Sum-rule bounds on the polarizability of OB₂

OB₂ is linear, in the order B–O–B along z. It has B–O = 1.32 Å. Ĥ is the Coulomb Hamiltonian of 10 electrons (8 more are frozen) in 10 orbitals: 2σu² 1πu⁴ 4σg² 3σu² of Hartree–Fock (RHF) in aug-cc-pVDZ, and the 5 virtual combinations spanning their coupled response to an electric field along z. Its rounded integrals define a finite-basis problem, not the continuum one. Energies are in Eh, with totals counted from E(RHF) = −124.180 Eh. The Fock levels are 2σu −0.935 (66% on O), 1πu −0.666 (83% on O), 4σg −0.418 (98% on B), 3σu −0.388 (96% on B), v₁ 0.095 (100% on B), v₂ 0.206, v₃ 0.271 and v₄ 0.624. Percentages are uncertified weights of orbitals on sets of like atoms and, below, of vectors in excitations i → a of the RHF determinant (only the largest are listed).

ψ is the lowest of 2640 ¹Ag states (in D₂h). An excited state n, at ω above it, has strength s = |⟨n|Z|ψ⟩|², where Z sums the electrons' coordinates. Bound α_zz = 2Σs/ω in atomic units, from the sums m_k = Σsωᵏ, which are expectation values in ψ, and a sharp floor under ω. Bounds are rounded outwards. Widths are taken from the printed bounds; other table entries, intermediate steps and diagnostics use unrounded values.

Z takes ψ into 2540 excited ¹B₁u states, as 34% 3σu → v₂, 30% 1πu → v₁ and 14% 4σg → v₃. The lowest (81% 3σu → v₂) has ω ≥ Δ = 0.359. Both ψ and Δ come from an untimed diagonalization, and are then verified. The sums are m₀ = 8.81420, m₁ = 4.61601, m₂ = 3.16294 and m₃ = 2.89430. Putting every ω at Δ gives Unsöld's α_zz ≤ 2m₀/Δ = 17.628/0.359 ≈ 49.2. The mean is a₁ = m₁/m₀ = 0.52370, so by convexity α_zz ≥ 17.628/0.52370 ≈ 33.6. With the variance b₁² = m₂/m₀ − a₁² ≈ 0.08458, the worst case is a 2×2 matrix with elements a₁, b₁ and a* that has one level at Δ. That needs a* = 0.359 + 0.08458/(0.52370 − 0.359) ≈ 0.8725, so α_zz ≤ 17.628/(0.52370 − 0.08458/0.8725) ≈ 41.4. From m₃ the true element is a₂ ≈ 1.137, and 17.628/(0.52370 − 0.08458/1.137) ≈ 39.2 is a lower bound again. In general the sums through m_2k fix k Lanczos steps, and α_zz = 2m₀/(a₁ − b₁²/(a₂ − b₂²/…)). As the derivatives of 1/ω alternate in sign, this is too low when cut off after a_k (Gauss), and too high when closed by the a* that puts a pole at Δ (Radau):
k | a_k | b_k | a* | α_zz ≥ | ≤ | width/middle
1 | 0.5237 | 0.2908 | 0.8725 | 33.6 | 41.4 | 21%
2 | 1.137 | 0.4474 | 1.117 | 39.2 | 40.5 | 3.3%
3 | 2.066 | 0.8808 | 1.177 | 39.85 | 40.19 | 0.85%
4 | 1.918 | 1.094 | 1.971 | 40.02 | 40.14 | 0.30%
5 | 2.987 | 1.395 | 2.274 | 40.084 | 40.124 | 0.10%
6 | 3.833 | 1.640 | 2.084 | 40.102 | 40.118 | 0.040%
7 | 3.634 | 1.828 | 2.515 | 40.1090 | 40.1151 | 0.015%

The 7 steps take 52 ms. At k = 2, Gauss puts the rounded strengths 7.604 at 0.408 and 1.210 at 1.253, and Radau 6.153 at 0.359, 2.328 at 0.803 and 0.333 at 1.616. The uncertified spectrum's main lines are 5.22 at 0.360 (81% 3σu → v₂), 1.11 at 0.465 (54% 4σg → v₃) and 0.653 at 0.519 (65% 1πu → v₁). Radau's pole at Δ gives 85% of its bound, and the real level 72% of α_zz. The upper side has 30% of the unrounded slack. The oscillator strengths sum to 2m₁ = 9.23, against 10 active electrons.

For comparison, coupled Hartree–Fock with all electrons and all of aug-cc-pVDZ gives α_zz = 37.2 (uncertified). At a frequency ν < 0.359, 2/ω becomes 1/(ω − ν) + 1/(ω + ν). At k = 7, the ν² coefficient of α_zz lies in [259.86, 260.60], and α_zz(ν) in:
ν | k = 1 | k = 2 | k = 7
0.11 | [35.2, 45.3] | [42.1, 44.2] | [43.551, 43.571]
0.22 | [40.8, 63.9] | [54.6, 61.6] | [59.45, 59.66]
0.32 | [53.7, 185.6] | [99.2, 174.2] | [147, 158]

Changing B–O from 1.32 Å, with new orbitals:
B–O | Δ | m₀ | a₁ | b₁ | α_zz at k = 1 | at k = 7
1.10 Å | 0.358 | 7.746 | 0.6096 | 0.416 | [25.4, 34.9] | [33.1812, 33.1865]
1.50 Å | 0.334 | 10.09 | 0.4434 | 0.223 | [45.5, 53.1] | [51.6317, 51.6411]
1.80 Å | 0.224 | 12.84 | 0.3316 | 0.186 | [77.4, 95.8] | [86.128, 86.162]
2.10 Å | 0.149 | 15.89 | 0.2566 | 0.184 | [123, 174] | [143.34, 143.48]

So α_zz rises at each step from 1.10 Å to 2.10 Å.